Lowest energy at 4 flux quanta per cell in a rectangular lattice with plane group pm

A spinless charge in the infinite plane has H = (−i∇ − A)² + V, with

V = 0.05 C₁ − 0.05 C₂ + 0.05 C₃
C₁ = sin y
C₂ = cos x
C₃ = cos x cos y

The coordinates are the phases bᵢ·r of the cell's reciprocal basis, so ∇² = ∂x² + 0.75∂y², with energies in units of ħ²b₁²/2m. Reciprocal vectors G = (h, j) have integer entries, and |G|² = h² + 0.75j². Lengths are in units of 1/b₁. The field B = curl A is uniform, and B times the cell's area is 2π × 4. Bound the bottom E₀ of the spectrum.

Bounds are rounded outwards (lower ones down, upper ones up) unless marked ≈, and the factors exp(−X/2) and √(1 − exp(−X)) below are rounded up. Percentages come from the printed numbers.

The cell's area is 4π²/√0.75, so B ≈ 0.551328895, and without V the Landau levels are (2n + 1)B. Term by term V ≥ −(0.05×1 + 0.05×1 + 0.05×1) = −0.15, and subdividing the cell proves V ≥ v = −0.121. Hence E₀ ≥ B + v ≥ 0.4303. By the diamagnetic inequality, E₀ is also at least its value with no field, which plane waves put above −0.0033. To mix the two, let K = (−i∇ − A)² ≥ B and write H = 0.9K + (0.1K + V). The bracket is at least the bottom of −0.1∇² + V, which plane waves put above −0.0298. So E₀ ≥ 0.9B − 0.0298 ≥ 0.4663, better than either.

Let P project on the lowest Landau level. It turns a wave exp(iG·r) into exp(−X/2) times a unitary, with X = |G|²/2B. These are the waves of V and V²:

wave | G² | sum of coefficients' sizes ≤ | X | exp(−X/2) ≤
C₁ | 0.75 | 1 | 0.6802 | 0.712
C₂ | 1 | 1 | 0.9069 | 0.636
C₃ | 1.75 | 1 | 1.587 | 0.453
C₄ = cos y | 0.75 | 1 | 0.680 | 0.712
C₅ = cos x sin y | 1.75 | 1 | 1.587 | 0.453
C₆ = cos 2y | 3 | 1 | 2.72 | 0.257
C₇ = cos 2x | 4 | 1 | 3.628 | 0.164
C₈ = cos x sin 2y | 4 | 1 | 3.628 | 0.164
C₉ = cos 2x cos y | 4.75 | 1 | 4.308 | 0.117
C₁₀ = cos 2x cos 2y | 7 | 1 | 6.35 | 0.042

So ‖PVP‖ ≤ 0.05×0.712 + 0.05×0.636 + 0.05×0.453 = 0.09005. Each wave leaks out of the level with amplitude √(1 − exp(−X)), so the squared coupling to higher levels is at most (0.05×0.703 + 0.05×0.773 + 0.05×0.892)² ≤ 0.01402. It's also at most ‖PV²P‖, and
V² = 0.003125 − 0.0025 C₄ − 0.005 C₅ − 0.000625 C₆ + 0.001875 C₇ + 0.0025 C₈ − 0.0025 C₉ + 0.000625 C₁₀
makes that at most 0.003125 + 0.0025×0.712 + 0.005×0.453 + 0.000625×0.257 + 0.001875×0.164 + 0.0025×0.164 + 0.0025×0.117 + 0.000625×0.042 ≤ 0.00837. The two blocks of H are at least B − 0.09005 ≥ 0.46127 and 3B + v ≥ 1.53298. The 2×2 matrix with that diagonal and squared coupling 0.00837 gives E₀ ≥ 0.4535, which is no improvement. From above, the level's Gaussian state damps each wave by exp(−X). Centred at (0, 4/3)π, where C₁ ≈ −0.866, C₂ ≈ 1.000 and C₃ ≈ −0.500, it gives E₀ ≤ 0.5041.

The unitaries for (1, 0) and (0, 1) commute up to exp(±2πi × 1/4), so they reduce to 4×4 clock and shift matrices, times phases exp(iθ₁) and exp(iθ₂). Now let P keep N levels. At each θ, Ritz's method gives an upper bound. Any E < (2N + 1)B + v is a lower one if no eigenvalue falls below it on subtracting [PV²P − (PVP)²]/[(2N + 1)B + v − E] (Schur). The best state's energy is stationary in θ, so a grid of half-spacing δ misses it by at most ½Σ|V(G)|(|h| + |j|)²δ² ≈ 0.150δ², an allowance that the lower bounds include.

N | (2N + 1)B + v | E₀ ≥ | E₀ ≤ | width/(B − E₀) | allowance for θ | time
1 | 1.53 | 0.4990 | 0.5011 | 4.1% | 3.2×10⁻⁵ | 0.3 s
2 | 2.64 | 0.49956 | 0.49993 | 0.72% | 3.5×10⁻⁶ | 0.4 s
4 | 4.84 | 0.499626 | 0.499652 | 0.050% | 3.5×10⁻⁶ | 0.6 s
8 | 9.25 | 0.4996272 | 0.4996308 | 0.0070% | 3.5×10⁻⁶ | 0.9 s

So 0.4996272 ≤ E₀ ≤ 0.4996308, and the lattice lowers the energy by between 0.0516980 and 0.0517017. The lowest level's upper bound alone finds 97% of the proved 0.0516980. At other fields:

flux quanta | B | E₀ | B − E₀
0 | 0 | [−0.0033, −0.0032] | [0.0032, 0.0033]
2 | 0.27566 | [0.2413, 0.2415] | [0.0341, 0.0344]
4 | 0.551328895 | [0.4996272, 0.4996308] | [0.0516980, 0.0517017]
8 | 1.10266 | [1.0274, 1.0275] | [0.0751, 0.0753]